Weighted cluster bounds for the infinite-U Hubbard model on the honeycomb lattice with second-neighbour bonds at n = 2/3

Spin-½ electrons move on an infinite two-dimensional lattice with sites A and B in each cell, and the operators c are projected so that no site is doubly occupied. Each cell's bonds, with the far end's cell offset in brackets, are of two types:
  α (first neighbours): A–B, B–A(1,0), B–A(0,1), with t = 1
  β (second neighbours): A–A(1,0), B–B(1,0), A–A(0,1), B–B(0,1), A–A(1,−1), B–B(1,−1), with t = −0.2
Each site has nine bonds.

  H = −Σ_bonds t T_ij,

with T_ij = Σ_σ (c†_iσ c_jσ + h.c.) and n_i = n_i↑ + n_i↓. There are n = 2/3 electrons per site, or 4/3 per cell, and e is the ground-state energy per site. How well do clusters of 2 to 10 sites bound e from below?

Bounds are rounded outwards (lower ones down, upper ones up), and a tiny safety margin can shift even round values. Unless stated otherwise, gaps and percentages come from the printed numbers.

Single bonds. Sharing each site's terms equally among its bonds writes H − μ Σ n_i, with μ = 1.8, as a sum of two-site operators h.
  α, 3 per cell: h = −T_12 − 0.2(n_1 + n_2). With N = 0 to 2 electrons the lowest levels are 0, −1.2 and −0.4.
  β, 6 per cell: h = 0.2 T_12 − 0.2(n_1 + n_2). The levels are 0, −0.4 and −0.4.
A cell has ⟨Σ n_i⟩ = 4/3, so e ≥ [3 × (−1.2) + 6 × (−0.4) + 1.8 × 4/3]/2 = −1.8000.

Upper bounds come from trial states. Uncorrelated sites, filled at random, have energy 0. A Fermi sea with one fixed spin direction on each site (a net spin of 0.33 per site) gives e ≤ −0.7302. Separate strips holding 13/18 of the bonds, in matrix-product states of bond dimension 50, give e ≤ −0.6656. A gap is the distance from a lower bound to −0.7302, relative to the energy 0.7302 gained over the uncorrelated sites.

Anderson's clusters. Averaging a ground state over the lattice's symmetries keeps its energy and gives equivalent terms equal means. All sites are equivalent. So if a cluster operator h has the same total coefficient, for each type of term, as one cell of H − μ Σ n_i, then 2e − (4/3)μ = ⟨h⟩, which is at least the lowest level λ of h over all sectors of particle number and Sᶻ. Each bound has its own best μ, and a cluster's means refer to a mixture of the lowest states of h with the right density. The table gives the lower bound on e when each total is shared equally, and when the shares are optimized. Sites are named by position, so B10 is site B of cell (1,0).
row | sites | shape | bonds | largest sector | equal weights | optimized | gap | seconds
(a) | A00 B00 A01 | triangle | 2α 1β | 6 | −1.4023 | −1.4001 | 92% | <0.1
(b) | A00 B00 A01 A10 | complete graph | 3α 3β | 12 | −1.0222 | −1.0165 | 39% | <0.1
(c) | A01 B01 A10 B10 A11 | four triangles | 4α 4β | 30 | −1.0366 | −1.0116 | 39% | <0.1
(d) | A00 B00 A01 B01 A10 | five triangles | 4α 4β | 30 | −1.0204 | −0.9435 | 29% | 0.1
(e) | B00 A01 B01 A10 B10 A11 | eight triangles | 6α 6β | 90 | −0.9824 | −0.9824 | 35% | <0.1
(f) | A01 B01 A02 B10 A11 B11 | eight triangles | 5α 6β | 90 | −1.0209 | −0.8835 | 21% | 0.1
(g) | A00 B00 A01 B01 A10 B10 A11 | eleven triangles | 7α 8β | 210 | −0.9323 | −0.8856 | 21% | 0.4
(h) | A01 B01 A02 B02 B10 A11 B11 | ten triangles | 6α 8β | 210 | −0.9589 | −0.8694 | 19% | 0.7
(i) | A01 B01 A02 B02 B10 A11 B11 A12 | 14 triangles | 8α 10β | 560 | −0.9228 | −0.8530 | 17% | 0.6
(j) | A01 B01 A02 A10 B10 A11 B11 A20 | 13 triangles | 7α 10β | 560 | −0.9503 | −0.8536 | 17% | 0.9
(k) | A00 B00 A01 B01 A02 A10 B10 A11 A20 | 17 triangles | 9α 12β | 1680 | −0.9590 | −0.8602 | 18% | 1
(l) | A01 B01 A02 A10 B10 A11 B11 A12 A20 | 15 triangles | 8α 12β | 1680 | −0.9785 | −0.8498 | 16% | 7
(m) | B00 A01 B01 A02 B02 A10 B10 A11 B11 A12 | 20 triangles | 11α 14β | 4200 | −0.8729 | −0.8314 | 14% | 4
(n) | A01 B01 A02 A10 B10 A11 B11 A12 A20 A21 | 19 triangles | 9α 15β | 4200 | −0.9373 | −0.8373 | 15% | 7
With equal weights (c), (f), (j), (k), (l) and (n) each lose to some smaller cluster. Optimized, (h) with 7 sites beats every equal-weight row. At equal size, optimized (f) beats (e), (h) beats (g) and (l) beats (k) despite having fewer bonds.

Number the sites as listed, from 1. Row (a) has bonds α 12 23, β 13. Its optimized weights, at μ = 0, round to
  h = −3(T_12 + T_23)/2 + 1.2 T_13 + 0.2(n_1 + n_3)/2 − 0.2 n_2.
With 0, 1, 2, … electrons the lowest levels are about 0.00, −1.70, −2.800, 0.00. The proved minimum gives e ≥ −2.8001/2 ≥ −1.4001.

Row (d) has bonds α 12 23 25 34, β 13 15 24 35. Its optimized weights, at μ = 0.22, round to
  h = −1.96(T_12 + T_25)/2 − 0.76 T_23 − 0.28 T_34 + 0.58(T_13 + T_35)/2 + 0.06 T_15 + 0.56 T_24 + 0.03(n_1 + n_5)/2 − 0.65 n_2 + 0.27 n_3 − 0.09 n_4.
The levels are about 0.00, −1.88, −2.155, −2.185, −2.179, −0.44. The proved minimum gives e ≥ [−2.1847 + 0.22 × 4/3]/2 ≥ −0.9457. A separate certificate, not shown, has less rounded coefficients, and its own minimum over all particle numbers gives −0.9435.

Row (f) has bonds α 12 23 25 45 56, β 13 15 24 26 35 46. Its optimized weights, at μ = 0.58, round to
  h = −2.27(T_12 + T_23 + T_45 + T_56)/4 − 0.73 T_25 − 0.04(T_13 + T_46)/2 + 1.24(T_15 + T_24 + T_26 + T_35)/4 − 0.41(n_1 + n_3 + n_4 + n_6)/4 − 0.75(n_2 + n_5)/2.
The levels are about 0.00, −1.23, −2.37, −2.545, −2.538, −2.540, −1.16. The proved minimum gives e ≥ [−2.5452 + 0.58 × 4/3]/2 ≥ −0.8860. A separate certificate with less rounded coefficients gives −0.8835.

Row (l) has bonds α 12 23 26 45 56 59 67 78, β 13 14 16 25 27 36 38 46 49 57 68 69. In its certificate, at μ = 0.76, h is the sum over rows of the coefficient times the average of the operators.
operators | equal share | mean at equal shares (uncertified) | optimized coefficient, rounded
T_ij on α bonds, total −3:
  T_12 | 1/8 | 0.66 | −0.22
  T_23 | 1/8 | 0.63 | −0.22
  T_26 | 1/8 | 0.37 | −0.71
  T_45 | 1/8 | 0.62 | −0.21
  T_56 | 1/8 | 0.41 | −0.72
  T_59 | 1/8 | 0.63 | −0.19
  T_67 | 1/8 | 0.50 | −0.7
  T_78 | 1/8 | 0.82 | −0.03
T_ij on β bonds, total 1.2:
  T_13 | 1/12 | −0.48 | −0.01
  T_14 | 1/12 | −0.03 | 0.03
  T_16 | 1/12 | −0.17 | 0.23
  T_25 | 1/12 | −0.01 | 0.18
  T_27 | 1/12 | −0.01 | 0.06
  T_36 | 1/12 | −0.20 | 0.16
  T_38 | 1/12 | 0.03 | 0.04
  T_46 | 1/12 | −0.20 | 0.21
  T_49 | 1/12 | −0.48 | −0.01
  T_57 | 1/12 | −0.08 | 0.03
  T_68 | 1/12 | −0.34 | 0.15
  T_69 | 1/12 | −0.20 | 0.13
n_i, total −1.52:
  n_1 | 1/9 | 0.73 | −0.07
  n_2 | 1/9 | 0.57 | −0.22
  n_3 | 1/9 | 0.76 | −0.03
  n_4 | 1/9 | 0.76 | −0.04
  n_5 | 1/9 | 0.57 | −0.22
  n_6 | 1/9 | 0.71 | −0.76
  n_7 | 1/9 | 0.53 | −0.13
  n_8 | 1/9 | 0.62 | −0.03
  n_9 | 1/9 | 0.75 | −0.02
The levels are about 0.00, −1.69, −2.27, −2.59, −2.670, −2.706, −2.716, −2.711, −2.60, −1.52. The proved minimum gives e ≥ [−2.7159 + 0.76 × 4/3]/2 ≥ −0.8513. A separate certificate with less rounded coefficients gives −0.8498. Equal weights let ⟨T_38⟩ exceed ⟨T_49⟩ by 0.51, and the optimum brings both to about −0.18.

Reweighting (l) gains 0.1287, or 52% of its gap at equal weights. By the unrounded bounds of separate runs, reweighting only T_ij gives 80% of that gain and only n_i gives 25%.

The gap 0.1196 of (l) splits among the terms of H by the difference of their uncertified means:
term | coefficient per site | mean in the bound | in the best trial state | part of the gap
T_ij on α bonds | −1.5 | 0.493 | 0.436 | 0.086
T_ij on β bonds | 0.6 | −0.184 | −0.128 | 0.034

Result: −0.8314 ≤ e ≤ −0.7302, a gap of 14%. The lower bound comes from row (m), by a separate certificate that is not shown.